The order of the low levels of LiH₂³⁺ (line, R = 0.8 bohr)

Two electrons move in the continuum around fixed nuclei: Li, H(1) and H(2) lie on a line in that order, with spacing R, where R = 0.8. In atomic units Ĥ = h₁ + h₂ + 1/r₁₂, with h = −∇²/2 − 3/r_Li − 1/r_H(1) − 1/r_H(2). Energies omit the nuclear repulsion, 1/0.8 + 3/0.8 + 3/1.6 = 6.875. The point group is C∞v, of whose rotations about the z axis only multiples of 45° are used to sort the states. Levels are numbered 1¹Σ⁺, 2¹Σ⁺, … in each sector. How much of their order can be proved?

Bounds are rounded outwards (lower ones down, upper ones up). Gaps come from the printed numbers.

The states of h below −0.6 are counted by the eigenvalues above 1 of its Birman–Schwinger kernel. Expanding that in 1950 Sturmians, with a bound on the rest, shows that eigenvalue number 31 is at most 0.965, so there are only 30: 10×σ + 6×π + 3×δ + φ. Gaussian orbitals |i⟩ approximate those, and 4×σ + 2×π more allow for correlation. Bounds on their residuals prove h ≥ Σ eᵢ|i⟩⟨i| − 0.6(1 − P), where P projects on all 38. These are the main ones used below, with their radius about the centre of charge, their mean inverse distance from each kind of centre (which shows where they sit) and their e:

orbital | √⟨r²⟩ | ⟨1/r_Li⟩ | ⟨1/r_H(1)⟩ | ⟨1/r_H(2)⟩ | e
1σ | 0.689 | 2.95 | 1.39 | 0.68 | −6.439
2σ | 1.10 | 1.09 | 1.52 | 1.37 | −3.474
1π | 1.41 | 0.91 | 0.86 | 0.63 | −2.437
3σ | 1.89 | 0.85 | 0.69 | 0.49 | −2.119
4σ | 1.9 | 0.73 | 0.75 | 0.91 | −1.676
5σ | 2.6 | 0.52 | 0.57 | 0.54 | −1.427
2π | 2.3 | 0.55 | 0.56 | 0.57 | −1.411
1δ | 2.5 | 0.48 | 0.48 | 0.43 | −1.270
3π | 3.2 | 0.45 | 0.44 | 0.36 | −1.179
6σ | 3.7 | 0.42 | 0.37 | 0.29 | −1.059

Without repulsion a configuration has its bare energy, the sum of its e. A state with an electron outside P is only known to lie above −6.439 − 0.6 = −7.039, a ceiling on every bound from these orbitals. Bazley's projection restores part of the repulsion: by Cauchy–Schwarz, 1/r₁₂ is at least the operator that is (Q r₁₂ Q)⁻¹ on a set Q of configurations and 0 elsewhere, so that replacement lowers every level. Here Q holds all 1444 products, and the true Ĥ in the same space gives upper bounds (35 s). Each gap is relative to the level's distance below the one-electron ion at −6.438.

level | leading configuration (uncertified) | its bare energy | lower | upper | gap
1¹Σ⁺ | (1σ)² 97% | −6.439 − 6.439 = −12.878 | −11.286 | −11.153 | 2.8%
1³Σ⁺ | 1σ 2σ 98% | −6.439 − 3.474 = −9.913 | −9.132 | −9.119 | 0.48%
2¹Σ⁺ | 1σ 2σ 93% | −6.439 − 3.474 = −9.913 | −8.940 | −8.881 | 2.4%
1³Π | 1σ 1π 96% | −6.439 − 2.437 = −8.876 | −8.135 | −8.115 | 1.2%
1¹Π | 1σ 1π 92% | −6.439 − 2.437 = −8.876 | −8.062 | −8.021 | 2.6%
2³Σ⁺ | 1σ 3σ 95% | −6.439 − 2.119 = −8.558 | −7.924 | −7.911 | 0.88%
3¹Σ⁺ | 1σ 3σ 89% | −6.439 − 2.119 = −8.558 | −7.854 | −7.818 | 2.6%
3³Σ⁺ | 1σ 4σ 87% | −6.439 − 1.676 = −8.115 | −7.569 | −7.548 | 1.9%
4¹Σ⁺ | 1σ 4σ 82% | −6.439 − 1.676 = −8.115 | −7.511 | −7.460 | 5.0%
4³Σ⁺ | 1σ 5σ 88% | −6.439 − 1.427 = −7.866 | −7.417 | −7.402 | 1.6%
5¹Σ⁺ | 1σ 5σ 89% | −6.439 − 1.427 = −7.866 | −7.409 | −7.388 | 2.2%
2³Π | 1σ 2π 91% | −6.439 − 1.411 = −7.850 | −7.370 | −7.353 | 1.9%
2¹Π | 1σ 2π 88% | −6.439 − 1.411 = −7.850 | −7.360 | −7.338 | 2.4%
1³Δ | 1σ 1δ 91% | −6.439 − 1.270 = −7.709 | −7.284 | −7.260 | 2.9%
1¹Δ | 1σ 1δ 90% | −6.439 − 1.270 = −7.709 | −7.284 | −7.258 | 3.2%
3³Π | 1σ 3π 88% | −6.439 − 1.179 = −7.618 | −7.235 | −7.221 | 1.8%
3¹Π | 1σ 3π 79% | −6.439 − 1.179 = −7.618 | −7.218 | −7.195 | 3.0%
5³Σ⁺ | 1σ 6σ 86% | −6.439 − 1.059 = −7.498 | −7.160 | −7.147 | 1.8%

The same calculation puts every other level at −7.140 or above, so exactly 5·1 + 4·2 + 5·3 + 4·6 = 52 states lie lower, counting each level's spin and spatial degeneracy. The proved order is 1¹Σ⁺ < 1³Σ⁺ < 2¹Σ⁺ < 1³Π < 1¹Π < 2³Σ⁺ < 3¹Σ⁺ < 3³Σ⁺ < 4¹Σ⁺ < {4³Σ⁺, 5¹Σ⁺} < {2³Π, 2¹Π} < {1³Δ, 1¹Δ} < 3³Π < 3¹Π < 5³Σ⁺, with overlapping enclosures in braces.

Separate Temple–Lehmann bounds with correlated Gaussians narrow 1¹Σ⁺ to [−11.16309797, −11.16308840], 1³Σ⁺ to [−9.1209637, −9.1208909] and 1³Π to [−8.119375, −8.118922].

Where one configuration makes up at least half of both a triplet and a singlet of the same symmetry, the best of these enclosures test Hund's rule. The means are those of the pure configuration in each spin:

configuration | levels | ⟨r₁₂⟩ | ⟨1/r₁₂⟩ | singlet − triplet | lower level
1σ 2σ | 1³Σ⁺, 2¹Σ⁺ | 1.41, 1.24 | 0.824, 1.12 | [0.1808909, 0.2399637] | triplet
1σ 1π | 1³Π, 1¹Π | 1.47, 1.36 | 0.806, 0.963 | [0.056922, 0.098375] | triplet
1σ 3σ | 2³Σ⁺, 3¹Σ⁺ | 1.75, 1.69 | 0.683, 0.828 | [0.057, 0.106] | triplet
1σ 4σ | 3³Σ⁺, 4¹Σ⁺ | 2.05, 2.02 | 0.608, 0.714 | [0.037, 0.109] | triplet
1σ 5σ | 4³Σ⁺, 5¹Σ⁺ | 2.50, 2.50 | 0.481, 0.510 | [−0.007, 0.029] | undecided
1σ 2π | 2³Π, 2¹Π | 2.25, 2.24 | 0.533, 0.557 | [−0.007, 0.032] | undecided
1σ 1δ | 1³Δ, 1¹Δ | 2.42, 2.41 | 0.482, 0.488 | [−0.024, 0.026] | undecided
1σ 3π | 3³Π, 3¹Π | 2.97, 2.96 | 0.423, 0.460 | [0.003, 0.040] | triplet